79 electrons in a three-dimensional parabolic dot

N = 79 electrons have H = Σ½(pᵢ² + rᵢ²) + ΣV(rᵢⱼ) on ℝ³, in oscillator units, with V = 2/r for each of 3081 pair distances r. This is Hooke's atom with ω = 1/4 in atomic units. E is the ground-state energy.

Bounds are rounded outwards (lower ones down, upper ones up), and the constants in the tangent and Onsager bounds in the safe direction. Gaps come from the printed numbers.

Filling shells gives 2 × 1.5 + 6 × 2.5 + 12 × 3.5 + 20 × 4.5 + 30 × 5.5 + 9 × 6.5 = 373.5 for V = 0, of which 372 is internal. Keeping fractions x of the internal kinetic energy and y of the trap leaves 372√(xy).

Tangent: convexity in r² gives 1/r ≥ 3/(2 × 5.6) − r²/(2 × 5.6³). Over 3081 pairs that uses 79 × 2/5.6³ ≤ 0.899691 of the trap, so E ≥ 1.5 + 372√0.100309 + 9243/5.6, at least 1769.85.

Pairs: give them 0.4 of the kinetic energy and 0.95 of the trap, as 0.8p²/79 + 0.95r²/158 + 2/r each. Its levels are certified to be at least 0.5591 if even and 0.5597 if odd, and the Young diagram [2³⁹,1] allows the most even pairs, (3081 − 1482)/2 = 799.5. So E ≥ 1.5 + 372√(0.6 × 0.05) + 799.5 × 0.5591 + 2281.5 × 0.5597 ≥ 1789.88. Giving them everything, as Hall and Post do, yields 1783.11.

Onsager: centre a countercharge 79 on the centre of mass, ρ = 0, filling a ball of radius 5.55. Its potential is at least 118.5(1 − ρ²/92.4075)/5.55, and its self-energy is 3744.6/5.55. Spreading each electron in a ball of radius 5.55/∛79 costs at most 0.9∛79/5.55. As field energy is positive, ΣV + 0.924226 × ½Σρᵢ² ≥ 2 × (1012.0540 − 54.9692) up to rounding, so E ≥ 1.5 + 372√0.075774 + 1914.1696, at least 2018.07.

From above, average the C(42, 9) determinants of least quanta at internal frequency Ω. By relative quanta q, with 1/r in units of √(Ω/2π):
q | pairs | ⟨1/r⟩ | product
0 | 123.191 | 2 | 246.382
1 | 665.142 | 4/3 | 886.856
2 | 277.327 | 7/6 | 323.548
3 | 838.439 | 1 | 838.439
4 | 244.627 | 11/12 | 224.241
5 | 557.961 | 5/6 | 464.968
6 | 123.042 | 25/32 | 96.127
7 | 201.502 | 35/48 | 146.929
8 | 28.292 | 133/192 | 19.598
9 | 20.798 | 21/32 | 13.649
10 | 0.679 | 161/256 | 0.427
The sum is 3261.164, so the energy is 1.5 + 186(Ω + 1/Ω) + 2602.032√Ω, and Ω = 0.26 gives E ≤ 2092.03.

Relative to the shift 2092.03 − 373.5, the gaps are 19% for the tangent, 18% for pairs and 4.3% for Onsager, so 2018.07 ≤ E ≤ 2092.03.

For other N:
N | free | tangent point | tangent bound | radius | Onsager | Ω | upper
39 | 145.5 | 4.5 | 550.15 | 4.45 | 612.04 | 0.32 | 643.89
78 | 367 | 5.55 | 1732.84 | 5.5 | 1974.82 | 0.26 | 2047.94
80 | 380 | 5.6 | 1807.22 | 5.55 | 2061.18 | 0.26 | 2136.49
158 | 933 | 6.95 | 5580.97 | 6.9 | 6472.79 | 0.21 | 6640.82